Does a sum of classical squares stay positive?

(a) On the line, with [x, p] = i, let H be the Weyl-ordered operator with the symbol h = (x²/2 + p² − 1)² + (1/4)(xp)². Prove or refute the claim H ≥ 0, and enclose E₀, the infimum of ⟨H⟩.
(b) As in (a), with h = (x²/2 + p² − 1)² + (1/2)(xp)².
(c) As in (a), with h = (x²/2 + p² − 1)² + 2(xp)².

Bounds are rounded outwards (lower ones down, upper ones up). Gaps and percentages come from the rounded numbers as printed.

(a) Expanded, h = x⁴/4 + 5x²p²/4 + p⁴ − x² − 2p² + 1. Weyl ordering turns x²p² into px²p − 1/2. So H = p⁴ + (5/4)px²p − 2p² + (1/4)x⁴ − x² + 3/8.

H is real, so take ψ real. Products are reduced by parts: ∫fψψ′ = −½∫f′ψ², ∫fψ′ψ″ = −½∫f′ψ′² and ∫fψψ″ = ∫(½f″ψ² − fψ′²).

The squares
  ‖ψ″ − (1/2)x²ψ + ψ‖² = ⟨p⁴ + px²p − 2p² + (1/4)x⁴ − x²⟩
  (1/4)‖xψ′‖² = ⟨(1/4)px²p⟩
add up to ⟨H − 3/8⟩, so E₀ ≥ 3/8 = 0.375.

Mixing xψ′ into the squares does better:
  ‖ψ″ + (1/2)x²ψ + (3/2)xψ′ + (4/5)ψ‖² = ⟨p⁴ + (5/4)px²p − (31/10)p² + (1/4)x⁴ − (29/20)x² + 11/25⟩
  (11/10)‖ψ′ + (7/11)xψ‖² = ⟨(11/10)p² + (49/110)x² − 7/10⟩
  (1/220)‖xψ‖² = ⟨(1/220)x²⟩
These add up to ⟨H − 127/200⟩, so E₀ ≥ 127/200 = 0.635.

The state e^(−x²/3) has ⟨p⁴⟩ = 1/3, ⟨px²p⟩ = 3/4, ⟨p²⟩ = 1/3, ⟨x⁴⟩ = 27/16 and ⟨x²⟩ = 3/4, so E₀ ≤ 1/3 + 15/16 − 2/3 + 27/64 − 3/4 + 3/8 = 125/192 < 0.6511.

So 0.6350 ≤ E₀ ≤ 0.6511, a gap of 2.5% of |E₀|. Numerically (uncertified) E₀ ≈ 0.64528. On the same scale the lower bounds 0.3750 and 0.6350 miss it by 42% and 1.6%, and the upper by 0.90%. The claim holds here. It can fail: the symbol x²p² gives px²p − 1/2, whose infimum is −1/4.

(b) Expanded, h = x⁴/4 + 3x²p²/2 + p⁴ − x² − 2p² + 1. So H = p⁴ + (3/2)px²p − 2p² + (1/4)x⁴ − x² + 1/4.

The squares
  ‖ψ″ − (1/2)x²ψ + ψ‖² = ⟨p⁴ + px²p − 2p² + (1/4)x⁴ − x²⟩
  (1/2)‖xψ′‖² = ⟨(1/2)px²p⟩
add up to ⟨H − 1/4⟩, so E₀ ≥ 1/4 = 0.25.

The state e^(−x²/3) has ⟨p⁴⟩ = 1/3, ⟨px²p⟩ = 3/4, ⟨p²⟩ = 1/3, ⟨x⁴⟩ = 27/16 and ⟨x²⟩ = 3/4, so E₀ ≤ 1/3 + 9/8 − 2/3 + 27/64 − 3/4 + 1/4 = 137/192 < 0.714.

So 0.250 ≤ E₀ ≤ 0.714, a gap of 66% of |E₀|. Numerically (uncertified) E₀ ≈ 0.6996. On the same scale the lower bound misses it by 64%, and the upper by 2.1%. The claim holds here.

(c) Expanded, h = x⁴/4 + 3x²p² + p⁴ − x² − 2p² + 1. So H = p⁴ + 3px²p − 2p² + (1/4)x⁴ − x² − 1/2.

The squares
  ‖ψ″ − (1/2)x²ψ + ψ‖² = ⟨p⁴ + px²p − 2p² + (1/4)x⁴ − x²⟩
  2‖xψ′‖² = ⟨2px²p⟩
add up to ⟨H + 1/2⟩, so E₀ ≥ −1/2 = −0.5.

Mixing xψ′ into the squares does better:
  ‖ψ″ + (1/2)x²ψ + 2xψ′ + ψ‖² = ⟨p⁴ + 3px²p − 4p² + (1/4)x⁴ − 2x²⟩
  2‖ψ′ + (7/10)xψ‖² = ⟨2p² + (49/50)x² − 7/5⟩
  (1/50)‖xψ‖² = ⟨(1/50)x²⟩
These add up to ⟨H − 9/10⟩, so E₀ ≥ 9/10 = 0.9.

The state e^(−x²/3) has ⟨p⁴⟩ = 1/3, ⟨px²p⟩ = 3/4, ⟨p²⟩ = 1/3, ⟨x⁴⟩ = 27/16 and ⟨x²⟩ = 3/4, so E₀ ≤ 1/3 + 9/4 − 2/3 + 27/64 − 3/4 − 1/2 = 209/192 < 1.089.

So 0.900 ≤ E₀ ≤ 1.089, a gap of 20% of |E₀|. Numerically (uncertified) E₀ ≈ 0.9569. On the same scale the lower bounds −0.500 and 0.900 miss it by 152% and 5.9%, and the upper by 14%. The claim holds here.